Weighted clusters for the spin-1/2 ring-exchange model on the pendant-spin body-centred cubic lattice, J = (1, 1), K = 1

Spins 1/2 sit on the infinite body-centred cubic lattice with one extra site hanging from every site. Its 3D cell has two sites (A, B), and A(1,0,0) is A shifted by (1,0,0) cells. Each cell's five bonds form two symmetry classes:
class 1, J₁ = 1: A–A(1,0,0), A–A(0,1,0), A–A(0,0,1), A–A(1,1,1) (making a connected net)
class 2, J₂ = 1: A–B (to the pendant sites, making dimers)
H = Σ J Sᵢ·Sⱼ + K Σ R counts each bond once, with K = 1 and ħ = 1. Each cell has a term R on the rings A–A(0,0,1)–A(0,1,1)–A(0,1,0), A–A(0,0,1)–A(1,0,1)–A(1,0,0), A–A(0,0,1)–A(1,1,2)–A(1,1,1), A–A(0,1,0)–A(1,1,0)–A(1,0,0), A–A(0,1,0)–A(1,2,1)–A(1,1,1) and A–A(1,0,0)–A(2,1,1)–A(1,1,1). It is the cyclic permutation of the four spins plus its inverse. Bound the ground-state energy per site, e.

Bounds are rounded outwards (lower ones down, upper ones up). Unless stated otherwise, gaps and percentages come from the printed numbers.

Let c₁, c₂ be the means of ⟨S·S⟩ over each class and r that of ⟨R⟩ over the rings. Then e = 2c₁ + 0.5 c₂ + 3r. One bond has S·S = −3/4, 1/4 at total spin 0, 1, with levels −0.75, 0.25. R lies between −2 and 2. Term by term, e ≥ −(5/2) × 0.75 − 3 × 2 = −7.8750.

Any state bounds e from above. These repeat a unit along the given cell vectors, perhaps with commuting or disjoint gates on top, so that interval arithmetic can evaluate them on the infinite lattice.
optimized unit | repeated by | e ≤
eight unentangled spins | (1,2,1) (1,1,−1) (1,0,1) | −0.6302
one 16-site cluster | (2,2,2) (1,0,−1) (0,2,0) | −0.9058
one 16-site cluster joined by two 4-site gates | (2,2,2) (1,0,−1) (0,2,0) | −1.1334

For Anderson's cluster bound, spread one cell's total couplings, 4 for c₁, 1 for c₂ and 6 for r, over the matching terms in a cluster, to make an operator W. Averaged over its symmetry copies, ⟨W⟩ = 2e in the ground state, so e ≥ λ/2 for its lowest eigenvalue λ. The weights can be tuned, and other terms added with weights that cancel over equivalent places, since neither changes that average. These are six of 35 clusters tried with tuned weights, each the best trade-off of bound and simplicity in its size range, except IV, picked as a weaker contrast:
I, a class-1 square with three of its 26 neighbours: A, A(1,0,0), A(1,1,0), A(0,1,0), B(0,1,0), A(0,0,−1), A(1,1,1)
II, a class-1 bond with seven of its 16 neighbours: A, A(1,0,0), B, A(0,−1,0), A(0,0,−1), A(1,1,1), A(1,1,0), A(1,0,1), A(0,−1,−1)
III, a class-1 square with seven of its 26 neighbours: A, A(1,0,0), A(1,1,0), A(0,1,0), B(0,1,0), A(0,0,−1), A(1,1,1), A(−1,0,−1), A(0,1,1), A(0,1,−1), A(1,2,1)
IV, a class-1 hexagon with two of its 38 neighbours and four further sites: A, A(1,0,0), A(1,−1,0), A(1,−1,1), A(0,−1,1), A(0,0,1), A(0,−1,0), A(1,0,1), B(0,−1,0), B(1,0,1), A(−1,−2,−1), A(2,1,2)
V, a class-1 square with nine of its 26 neighbours: A, A(1,0,0), A(1,1,0), A(0,1,0), A(0,0,−1), A(1,1,1), A(1,0,1), A(1,0,−1), A(0,−1,−1), A(2,1,1), A(0,−1,0), A(2,1,0), B(1,0,0)
VI, A with its nine neighbours and six further sites: A, B, A(1,0,0), A(−1,0,0), A(0,1,0), A(0,−1,0), A(0,0,1), A(0,0,−1), A(1,1,1), A(−1,−1,−1), A(1,1,0), A(−1,−1,0), A(1,0,1), A(−1,0,−1), A(0,1,1), A(0,−1,−1)

The table has certified lower bounds on e, with the number of free weights in brackets. The gap is from a row's best bound to the best trial state's energy, relative to 1.8834, that state's depth below the infinite-temperature energy 0.75.
cluster | sites | bonds by class | equal weights | tuned weights | added pair terms | added four-site terms | gap | seconds
I | 7 | 8+1 | −6.5143 | −6.5109 (3) | −6.3090 (6) | −6.3082 (15) | 275% | <0.1
II | 9 | 13+1 | −5.2880 | −5.1888 (4) | −5.1851 (7) | −4.2406 (33) | 165% | 0.3
III | 11 | 16+1 | −4.2319 | −4.0570 (6) | −3.8582 (15) | −3.1823 (141) | 109% | 6
IV | 12 | 15+2 | −5.2502 | −5.0680 (3) | −4.8133 (7) | −3.5747 (39) | 130% | 1
V | 13 | 22+1 | −3.7617 | −3.4115 (10) | −3.3115 (25) | not run | 116% | 2
VI | 16 | 32+1 | −3.1904 | −2.8614 (2) | −2.8177 (4) | not run | 89% | 11
On VI, tuned weights close 16% of the gap from −3.1904 and added pair terms 2.1%. The 11 sites of III beat the 12 of IV by 0.3924.

Number the sites of VI from 1 to 16. Each row's terms share its weight evenly.
for | terms | equal weight | mean in a ground state of that W | tuned weight
c₁ | 1–3, 1–4, 1–5, 1–6, 1–7, 1–8, 1–9, 1–10 | 1 | −0.074 | 7.7
c₁ | 3–11, 3–13, 3–16, 4–12, 4–14, 4–15, 5–11, 5–14, 5–15, 6–12, 6–13, 6–16, 7–12, 7–13, 7–15, 8–11, 8–14, 8–16, 9–11, 9–13, 9–15, 10–12, 10–14, 10–16 | 3 | −0.132 | −3.7
c₂ | 1–2 | 1 | −0.259 | 1
r | 1–5–11–3, 1–7–13–3, 1–7–15–5, 4–1–9–15, 6–1–9–13, 8–1–9–11, 10–12–7–1, 10–14–5–1, 10–16–3–1, 12–4–1–6, 14–4–1–8, 16–6–1–8 | 3 | −0.796 | 5.3
r | 3–13–9–11, 5–15–9–11, 7–15–9–13, 10–12–4–14, 10–12–6–16, 10–14–8–16, 12–4–15–7, 12–6–13–7, 14–4–15–5, 14–8–11–5, 16–6–13–3, 16–8–11–3 | 3 | −1.088 | 0.7
Equal weights let r be −1.088 on 3–13–9–11 but −0.796 on the equivalent 1–5–11–3. Tuning gives these two terms the weights 0.058 and 0.44, and both means become −0.858 in a mixture of the tuned W's lowest states. For total Sᶻ = 0, 1, 2, 3, 4, W's lowest levels are −5.7241, −5.7241, −5.7078, −5.7078, −4.9760, and no other sector goes below the least of them. With these rounded weights, interval Cholesky factorization proves W ≥ −5.7241, so e ≥ −2.8621. The table's −2.8614 comes from a separate certificate, with the weights tuned to seven decimals.

That optimum still tells apart operators that the lattice makes equivalent. Added terms equalize the sets (a) and (b) in turn.
set | added terms | mean just before its turn | weight
(a) | S·S on 1–11, 1–12, 1–13, 1–14, 1–15, 1–16 | −0.024 | 3.46
(a) | S·S on 3–6, 3–8, 3–9, 4–5, 4–7, 4–10, 5–8, 5–9, 6–7, 6–10, 7–9, 8–10 | −0.064 | −3.46
(b) | S·S on 3–5, 3–7, 3–10, 4–6, 4–8, 4–9, 5–7, 5–10, 6–8, 6–9, 7–10, 8–9 | −0.056 | −2.74
(b) | S·S on 11–13, 11–14, 11–15, 11–16, 12–13, 12–14, 12–15, 12–16, 13–15, 13–16, 14–15, 14–16 | −0.034 | 2.74
The five earlier weights are now 7.09, −3.09, 1, 5.17, 0.83. With this rounding, W ≥ −5.6357, so e ≥ −2.8179, a gain of 0.0442. With unrounded weights, the two steps bring 61% and 39% of the gain. The table's −2.8177 comes from a separate certificate, with the weights tuned to seven decimals.

The best lower bound is the table's entry for VI with added pair terms, whose certificate isn't printed. So −2.8177 ≤ e ≤ −1.1334, which is 0.5032 to 2.1875 below the unentangled state's −0.6302. Diagonalizing 20 sites with periods (2,2,0) (1,0,2) (1,−1,−1) gives an uncertified −1.7633.
uncertified mean | optimum of cluster VI | best trial state | difference × coefficient in e
c₁ | −0.1034 | −0.0615 | 0.0838
c₂ | −0.1742 | −0.2248 | −0.0253
r | −0.8412 | −0.2993 | 1.6257
The last column adds up to 1.6842, which differs from cluster VI's gap of 1.6843 owing to rounding.

Retuning cluster V, without added terms, at other values of K gives these bounds, beside its uncertified means:
K | e ≥ | c₁ | c₂ | r
0.25 | −1.1345 | −0.15 | −0.26 | −0.94
0.5 | −1.8746 | −0.14 | −0.18 | −1.01
0.75 | −2.6395 | −0.13 | −0.14 | −1.03
1.25 | −4.1864 | −0.13 | −0.10 | −1.03
1.5 | −4.9629 | −0.13 | −0.09 | −1.04
2 | −6.5183 | −0.13 | −0.08 | −1.04
Used as a trial state at another K, the original ground state has energy e + (3r)(K − 1), which can't be below that row's bound. Since e ≤ −1.1334, K = 2 gives r ≥ (−6.5183 + 1.1334)/3 ≥ −1.795 and K = 0.25 gives r ≤ (−1.1345 + 1.1334)/(−2.25) ≤ 0.001.